A ring of 22 squares around 1/4 of a flux quantum

· · · A · ·
B C D E F ·
G ○ ○ H I J
K ○ ○ ○ L M
N O P Q R S
· · T U V ·

A flux f = 1/4 threads the hole ○, and the lettered unit squares are field-free, with Neumann walls. Bound the lowest eigenvalue λ₁ of the continuum magnetic Laplacian.

Bounds, including those on the difference between two levels, are rounded outwards (lower ones down, upper ones up). Gaps and that difference come from the printed bounds.

For an upper bound, let ψ have constant modulus, and let its phase change only across the strips from the hole to the outside: C, D, G, K and O of length 1; LM, PT and QU of length 2; AEH and HIJ of length 3. They cross at right angles in H, and add like resistors, to Σ1/length = 43/6, so λ₁ ≤ (π/2)²/(22×43/6) ≤ 0.0157.

From below, split ψ into its means on the squares and a remainder, which costs at least π². That gives 1/λ₁ ≤ 1/a + 1/π², where a is the lowest level of the squares' graph Laplacian, with the phase π/2 on NO. Less 0.00934, that matrix has these Gaussian pivots:

square | neighbours | diagonal | pivot
A | E | 0.99066 | 0.991
B | C G | 1.99066 | 1.991
C | B D | 1.99066 | 1.488
D | C E | 1.99066 | 1.319
E | A D F H | 3.99066 | 2.223
F | E I | 1.99066 | 1.541
G | B K | 1.99066 | 1.194
H | E I | 1.99066 | 1.391
I | F H J L | 3.99066 | 2.120
J | I M | 1.99066 | 1.519
K | G N | 1.99066 | 1.122
L | I M R | 2.99066 | 2.361
M | J L S | 2.99066 | 1.596
N | K O | 1.99066 | 1.089
O | N P | 1.99066 | 1.072
P | O Q T | 2.99066 | 2.058
Q | P R U | 2.99066 | 2.505
R | L Q S V | 3.99066 | 2.960
S | M R | 1.99066 | 0.730
T | P U | 1.99066 | 1.383
U | Q T V | 2.99066 | 1.372
V | R U | 1.99066 | 1.2×10⁻⁵

All 22 are positive, so a > 0.00934 and λ₁ ≥ 0.00933. On Crouzeix–Raviart triangles of diameter h:

h | edges | Liu's bound | linear Ritz | gap/Ritz | time
1 | 149 | 0.0101 | 0.0123 | 18% | 20 ms
1/2 | 562 | 0.01065 | 0.01150 | 7.4% | 50 ms
1/4 | 2180 | 0.01088 | 0.01123 | 3.1% | 0.1 s
1/8 | 8584 | 0.01098 | 0.01112 | 1.3% | 0.4 s

Given Liu's bound on a higher level, Lehmann–Goerisch with quartic elements encloses two.

f | graph bound | given | λ₁ | λ₂ | strips' bound
1/12 | 0.00105 | λ₃ ≥ 0.224 | 0.001259 to 0.001260 | 0.1678 to 0.1679 | π²/5676 ≤ 0.00174
1/6 | 0.00421 | λ₃ ≥ 0.257 | 0.004996 to 0.004997 | 0.1411 to 0.1412 | π²/1419 ≤ 0.00696
1/4 | 0.00933 | λ₃ ≥ 0.29 | 0.01104 to 0.01105 | 0.1171 to 0.1172 | 3π²/1892 ≤ 0.0157
1/3 | 0.0159 | λ₃ ≥ 0.323 | 0.01895 to 0.01896 | 0.09626 to 0.09627 | 4π²/1419 ≤ 0.0279
5/12 | 0.0230 | λ₃ ≥ 0.352 | 0.02731 to 0.02732 | 0.08012 to 0.08013 | 25π²/5676 ≤ 0.0435
1/2 | 0.0267 | λ₃ ≥ 0.365 | 0.03167 to 0.03168 | 0.07316 to 0.07318 | 3π²/473 ≤ 0.0626

At f = 1/2 they avoid crossing by 0.0414 to 0.0416, and the lower quartic state has these probabilities, in percent and uncertified:

  ·   ·   · 5.2   ·   ·
0.4 1.4 3.2 5.1 6.0   ·
0.1   ○   ○ 5.8 6.4 6.9
0.4   ○   ○   ○ 6.7 7.0
1.3 2.6 4.5 5.8 6.6 7.0
  ·   · 5.2 5.9 6.5   ·